Lower bounds from spin-reflection positivity for a C₁₁H₁₁ radical with one square in the Pariser–Parr–Pople model

The molecule is C₁₁H₁₁, with the SMILES [CH2]C(=C)C(=CC=C)C1=CC=C1. Its 11 carbons, numbered in that order, have one π orbital each, and the 11 bonds are 1–2–3, 4–5–6–7, 8–9–10–11, 2–4, 4–8 and 8–11. The Hamiltonian is H = −t Σ hᵢⱼ + U Σ nᵢ↑nᵢ↓ + Σ Vᵢⱼ(nᵢ − 1)(nⱼ − 1), where hᵢⱼ = Σσ (c†ᵢσ cⱼσ + h.c.) hops along a bond. Here t = 2.4 eV and U = 11.26 eV. The geometry is idealized as flat, with bonds of 1.4 Å, regular rings, radial bonds from the rings and 120° angles in the chains; 1–2–4–5, 2–4–5–6, 2–4–8–9 and 4–5–6–7 are trans. The last sum has each pair of atoms once. At r Å apart, Vᵢⱼ is Ohno's form U/√(1 + (Ur/14.4)²) rounded to 0.01 eV, which at the shortest distances gives 7.59 eV at 1.40 Å, 6.11 eV at 1.98 Å and 5.25 eV at 2.425 Å.

E(M) is the lowest energy of this finite lattice model with 11 π electrons and Sᶻ = M, that is, with total spin at least M. We certify these energies and the spin gap.

Bounds are rounded outwards (lower ones down, upper ones up), unless marked ≈. Differences and percentages come from the printed numbers.

Atoms 1, 3, 4, 6, 9 and 11 form one sublattice, against five in the other, and we start from half the difference, M = 1/2. Exchange particles and holes for the down spins, with a sign on one sublattice. A state becomes a 462×462 matrix W, indexed by the occupations a of six up electrons and b of six down holes. H acts as L(W) = TW + WT + D∘W, where T is the spinless hopping, ∘ multiplies entries, and D(a, b) = ½Σᵢⱼ Vᵢⱼ(aᵢ − bᵢ)(aⱼ − bⱼ) with Vᵢᵢ = 11.26 eV. Moving one electron from atom 1 to 2 costs D = 11.26 − 7.59 = 3.67 eV. The matrix V has no eigenvalue below 1.70 eV, so the cross term −a·Vb is minus a Gram matrix.

Replacing a Hermitian W by |W| can't raise that term and changes no other, so some lowest state has W₀ ⪰ 0 (Lieb). If W ≻ 0 and L(W) ⪰ eW, then E(1/2) tr(W₀W) = tr(W₀L(W)) ≥ e tr(W₀W). This matrix form of Barta's bound needs only 462×462 factorizations for 213,444 amplitudes. The Hückel levels are ±5.557, ±4.271, ±3.394, ±1.647 and 0 (three times) eV. W = 1 has L(W) = 2T, so the lowest six give e ≈ 2×(−14.869) = −29.738 eV. The best determinant found gives −20.25917 eV and a converged Lanczos vector −21.35241 eV. Errors below are measured from the latter, as shares of the correlation energy between the two, 1.09324 eV.

The matrix exp(−βT) is a projected spin-density-wave state, and multiplying its entries by exp(−gD), a Jastrow factor, keeps it positive (β and g are in 1/eV). With tr W² = 1 and δ = 10⁻⁷ added to the diagonal, the largest e and the Rayleigh quotient bracket E(1/2) (a dash is below −100):

β | g = 0 | g = 0.02 | g = 0.05 | g = 0.07 | g = 0.1
0.3 | [−33, −19.8] | [−23.9, −19.6] | [−23.0, −19.1] | [−23.2, −18.6] | [−23.7, −17.8]
0.5 | [–, −20.41] | [−69, −20.70] | [−25.2, −20.82] | [−22.27, −20.72] | [−22.8, −20.3]
0.7 | [–, −20.0] | [–, −20.59] | [−36, −21.01] | [−24.4, −21.10] | [−22.8, −20.97]
1.5 | [–, −19.3] | [–, −20.0] | [−60, −20.73] | [−43, −21.00] | [−34, −21.12]
3 | [–, −19.0] | [–, −19.8] | [−83, −20.57] | [−69, −20.87] | [−67, −21.05]
10 | [–, −19.0] | [–, −19.7] | [–, −20.55] | [–, −20.86] | [–, −21.04]

The best lower bound here, at β = 0.5 and g = 0.07, errs by 84%, and the best upper bound, at β = 1.5 and g = 0.1, by 21%. The latter state's own lower bound is worse than that of W = 1. Lanczos vectors grown from W = 1 needn't be positive, so δ is tuned for their lower bounds.

steps | least eigenvalue of W | δ | E(1/2) ≥ | error | E(1/2) ≤ | error
4 | −0.03 | 0.1 | −25.01 | 335% | −18.282 | 281%
8 | −0.006 | 0.03 | −22.68 | 121% | −21.072 | 26%
12 | −0.003 | 0.03 | −23.54 | 200% | −21.291 | 5.6%
16 | −7×10⁻⁴ | 0.01 | −23.70 | 215% | −21.313 | 3.6%
24 | −9×10⁻⁴ | 0.01 | −22.32 | 89% | −21.3438 | 0.79%
32 | −2×10⁻⁴ | 0.001 | −21.75 | 36% | −21.35201 | 0.037%
48 | −3×10⁻⁵ | 3×10⁻⁴ | −21.430 | 7.1% | −21.35239 | 0.0018%

After 134 Lanczos steps, W's eigenvalues begin 0.715, 0.552, 0.166, 0.155 and 0.151. With δ = 10⁻⁹ it proves −21.35242 ≤ E(1/2) ≤ −21.35241 eV, in 3.8 s. Other sectors go the same way.

M | size of W | free electrons | E(M) ≥ | E(M) ≤ | E(M) − E(M − 1)
1/2 | 462 | −29.738 | −21.3525 | −21.3524 | –
3/2 | 330 | −29.738 | −21.0732 | −21.0731 | [0.2792, 0.2794]
5/2 | 165 | −26.444 | −18.7774 | −18.7773 | [2.2957, 2.2959]
7/2 | 55 | −19.656 | −13.8896 | −13.8895 | [4.8877, 4.8879]
9/2 | 11 | −11.114 | −7.6903 | −7.6902 | [6.1992, 6.1994]
11/2 | 1 | 0.000 | 0.0000 | 0.0000 | [7.6902, 7.6903]

So the ground state is a doublet, and the lowest state of higher spin is 0.2792 to 0.2794 eV above it, against 0.000 eV for free electrons.